The scattering parameter of the potential 1/(1 + r⁸) in four dimensions, ℓ = 0, bounded by its Born series

In the continuum in four dimensions, H = −∇² + g v(r) (ħ = 1, mass ½), with v(r) = 1/(1 + r⁸). At zero energy and ℓ = 0 the radial function R approaches 1 − a/r². How tightly do N Born terms confine a at g = −3.3 and g = 8, and what changes with ℓ = 1?

Bounds are rounded outwards (lower ones down, upper ones up), as is the limit on the eigenvalues x, but coefficients in formulas go to the nearest. Percentages, except shares of μ, come from the printed numbers.

In the Born series a = m₀g − m₁g² + m₂g³ − …, each order inserts v and the zero-energy Green function 1/(2 max(r, s)²) once more. Piecewise Taylor polynomials enclose these nested integrals in 2.3 s:

m₀ = ∫ r³ v dr/2 = π/16 ≈ 0.1963495
m₁ ≈ 0.03046322, m₂ ≈ 0.005359604, m₃ ≈ 0.0009576845, m₄ ≈ 0.0001715977, m₅ ≈ 0.00003076362

These are moments of a positive measure μ on the eigenvalues x of the Birman–Schwinger kernel K = √v (−∇²)⁻¹ √v, and a = ∫ g dμ/(1 + gx). Here Tr K ≈ 0.27768 and Tr K² ≈ 0.034025, which exceeds each x², so 0 < x < 1/5.4. For g > −5.4, Jensen's inequality for dμ shows that 0.196350g/(1 + 0.155148g) is below a for repulsion and above it for attraction. For x dμ it gives a ≤ 0.196350g − 0.0304632g²/(1 + 0.175937g). For (1 − 5.4x)dμ, whose mean is (m₁ − 5.4m₂)/(m₀ − 5.4m₁) ≈ 0.0477692, it gives a ≥ 0.0429193g/(1 + 0.0477692g) + 0.153430g/(1 + 5g/27). With m₀m₂ − m₁² ≈ 0.00012435, m₀m₃ − m₁m₂ ≈ 0.000024770 and m₁m₃ − m₂² ≈ 4.4880×10⁻⁷, the two-point Gauss rule sharpens the first formula to (0.196350g + 0.00864961g²)/(1 + 0.199200g + 0.00360923g²). Decimals are shown rounded, while these formulas, the Born sums and the bounds use unrounded ones. The tables use such rules for N moments, fixing nodes at the ends of the range as needed (Radau, Lobatto), and gaps are relative to a as found by direct integration.

At g = −3.3 the sector has no bound state, since 3.3 < 5.4:
N | Born sum | lower | upper | gap
1 | −0.6480 | −1.67 | −0.64 | 71%
2 | −0.9797 | −1.502 | −1.32 | 13%
3 | −1.172 | −1.471 | −1.438 | 2.3%
4 | −1.286 | −1.4571 | −1.44984 | 0.50%
5 | −1.353 | −1.45096 | −1.450321 | 0.044%
6 | −1.393 | −1.450366 | −1.45033928 | 0.0018%
Direct integration (uncertified) gives −1.45033971, so the four-term sum misses by 11% and the Gauss rule by 0.034%.

At g = 8 the series diverges, its radius being below m₀/m₁ ≈ 6.445:
N | Born sum | lower | upper | gap
1 | 1.571 | 0.633 | 1.571 | 125%
2 | −0.3788 | 0.700 | 0.786 | 11%
3 | 2.365 | 0.7430 | 0.7610 | 2.4%
4 | −1.557 | 0.75209 | 0.7559 | 0.51%
5 | 4.066 | 0.75239 | 0.752750 | 0.048%
6 | −3.999 | 0.7527023 | 0.752729 | 0.0035%
Direct integration (uncertified) gives 0.7527044, so the upper bound has 84% of the slack at N = 4.

With ℓ = 1, R approaches r − a/r³:
m₀ = ∫ r⁵ v dr/4 ≈ 0.1388401
m₁ ≈ 0.004964609, m₂ ≈ 0.0003030820, m₃ ≈ 0.00001985869
Now Tr K ≈ 0.13884 and Tr K² ≈ 0.0052671, so 0 < x < 1/13.7. For g > −13.7, 0.0840297g/(1 + 0.0114703g) + 0.0548104g/(1 + 10g/137) ≤ a ≤ 0.138840g − 0.00496461g²/(1 + 0.0610485g). At g = −3.3 that is −0.52648 ≤ a ≤ −0.52587, around the integrated −0.526149, a gap of 0.12% instead of 2.3%. The Gauss rule (0.138840g + 0.00501079g²)/(1 + 0.0718481g + 0.000386169g²) gives a ≤ −0.526139. Numerically, the largest x is 1/14.88 instead of 1/5.577, and its share of μ 47% instead of 85%.